Replacing the long-range repulsion in a C₁₂H₁₂ hydrocarbon with one hexagon by a short-range lower bound

The molecule is C₁₂H₁₂, with the SMILES C=Cc1ccc(C=C)c(C=C)c1. Its 12 carbons, numbered in that order, have one π orbital each, and the 12 bonds are 1–2–…–8, 9–10–11, 3–12, 6–9 and 9–12. The Hamiltonian is H = −Σ tᵢⱼhᵢⱼ + U Σ nᵢ↑nᵢ↓ + Σ Vᵢⱼ(nᵢ − 1)(nⱼ − 1), where hᵢⱼ = Σσ (c†ᵢσ cⱼσ + h.c.) hops along a bond. The hopping tᵢⱼ is 2.6 eV on 1–2, 7–8 and 10–11, 2.2 eV on 2–3, 6–7 and 9–10, and 2.4 eV on the other bonds, with U = 11.13 eV. The geometry is idealized as flat, with bonds of 1.4 Å, regular rings, radial bonds from the rings and 120° angles in the chains; 1–2–3–12, 9–6–7–8 and 6–9–10–11 are trans. The last sum has each pair of atoms once. At r Å apart, Vᵢⱼ is the Mataga–Nishimoto form U/(1 + Ur/14.4) rounded to 0.01 eV, which at the shortest distances gives 5.35 eV at 1.40 Å, 3.87 eV at 2.425 Å and 3.52 eV at 2.80 Å.

E₀ is the lowest energy of this finite Pariser–Parr–Pople model with 12 π electrons. How much of the repulsion can a short-range model keep, while staying below it as an operator?

Bounds are rounded outwards (lower ones down, upper ones up), and the uniform repulsion W is rounded down. Errors come from the printed numbers.

Up to one-body terms the repulsion is ½Σᵢⱼ Vᵢⱼnᵢnⱼ, with Vᵢᵢ = U. Some of its rows are:
atom 1: 11.13, 5.35, 3.87, 3.52, 2.62, 2.27, 1.87, 1.74, 2.34, 1.95, 1.87, 2.88
atom 2: 5.35, 11.13, 5.35, 3.87, 2.88, 2.62, 2.09, 1.87, 2.88, 2.34, 2.27, 3.87
atom 3: 3.87, 5.35, 11.13, 5.35, 3.87, 3.52, 2.62, 2.27, 3.87, 2.88, 2.62, 5.35
atom 4: 3.52, 3.87, 5.35, 11.13, 5.35, 3.87, 2.88, 2.62, 3.52, 2.62, 2.27, 3.87
atom 5: 2.62, 2.88, 3.87, 5.35, 11.13, 5.35, 3.87, 3.52, 3.87, 2.88, 2.34, 3.52
atom 6: 2.27, 2.62, 3.52, 3.87, 5.35, 11.13, 5.35, 3.87, 5.35, 3.87, 2.88, 3.87

Put xᵢ = nᵢ − 1, so that Σxᵢ = 0; all eigenvalues below are on such neutral vectors. If V − W is positive semidefinite on them, dropping ½x·(V − W)x can only lower the energy. This is Onsager's argument, and it leaves the repulsion W and a one-body potential. The simpler model's ground state, tried in the full H, also gives an upper bound. A uniform on-site W can be as large as V's least eigenvalue, 4.469 eV, whose charge pattern is (0.07, −0.14, 0.36, −0.29, 0.31, −0.47, 0.23, −0.09, 0.47, −0.23, 0.10, −0.33). With W = 4.46 eV, the dropped term's mean in H's numerical ground state is spread over V's eigenvectors as follows.

eigenvalue v | ⟨x²⟩ along it | ½(v − 4.46)⟨x²⟩
4.469 | 0.6285 | 0.003
4.817 | 0.5035 | 0.090
5.044 | 0.4961 | 0.145
5.500 | 0.4896 | 0.255
5.829 | 0.4497 | 0.308
5.988 | 0.4542 | 0.347
7.383 | 0.2482 | 0.363
7.971 | 0.1960 | 0.344
9.964 | 0.0823 | 0.226
12.571 | 0.0743 | 0.301
15.279 | 0.0631 | 0.341

A small semidefinite program then chooses, for each of three ranges, a W that is positive semidefinite on neutral vectors and makes that mean nearly least, and V − W ⪰ 0 is checked exactly after rounding. The longest-ranged W is not shown. The table has each entry where some W isn't 0.

atom or pair | V | W on-site | W up to one bond
1 | 11.13 | 5.13 | 7.14
2 | 11.13 | 5.58 | 6.41
3 | 11.13 | 2.82 | 6.09
4 | 11.13 | 5.66 | 6.80
5 | 11.13 | 3.61 | 6.52
6 | 11.13 | 5.09 | 5.70
7 | 11.13 | 3.29 | 6.43
8 | 11.13 | 7.22 | 7.46
9 | 11.13 | 3.10 | 5.91
10 | 11.13 | 5.24 | 6.20
11 | 11.13 | 5.21 | 7.06
12 | 11.13 | 5.98 | 6.17
1–2 | 5.35 | 0 | 1.27
2–3 | 5.35 | 0 | 0.87
3–4 | 5.35 | 0 | 0.94
3–12 | 5.35 | 0 | 0.96
4–5 | 5.35 | 0 | 1.36
5–6 | 5.35 | 0 | 0.78
6–7 | 5.35 | 0 | 0.70
6–9 | 5.35 | 0 | 0.74
7–8 | 5.35 | 0 | 1.40
9–10 | 5.35 | 0 | 0.65
9–12 | 5.35 | 0 | 0.93
10–11 | 5.35 | 0 | 1.08

Each interacting model's energy is certified by Barta's inequality in Lieb's cone of spin-reflection-positive states, in about 5.4 s. The best determinant found, which breaks spin symmetry with |n↑ − n↓| up to 0.57, gives −19.764 eV, which is 3.097 eV above the last row's upper bound. Errors are measured from that bound, as shares of this correlation energy.

W | largest eigenvalue of V − W | dropped term's mean in H's state | Σ⟨nᵢ↑nᵢ↓⟩ in the simpler model | E₀ ≥ | E₀ ≤ | lower bound's error
none (Hartree) | 15.28 | 10.942 | 3.00 | −37.331 | −19.248 | 467%
uniform on-site | 10.82 | 2.723 | 2.13 | −25.914 | −22.481 | 99%
on-site | 10.56 | 2.183 | 2.05 | −25.325 | −22.530 | 80%
up to one bond | 7.12 | 0.872 | 1.93 | −23.783 | −22.807 | 30%
up to two bonds | 5.75 | 0.520 | 1.90 | −23.408 | −22.832 | 18%
all of V | 0.00 | 0.000 | 1.84 | −22.862 | −22.861 | –

Cutting V off in the fluctuations x, while keeping the one-body potential, isn't safe. Taking U alone or U and the bonds' Vᵢⱼ as W leaves least eigenvalues of −6.66 and −8.13 eV in V − W, and gives energies of about −15.544 and −23.519 eV, the first of which is above E₀.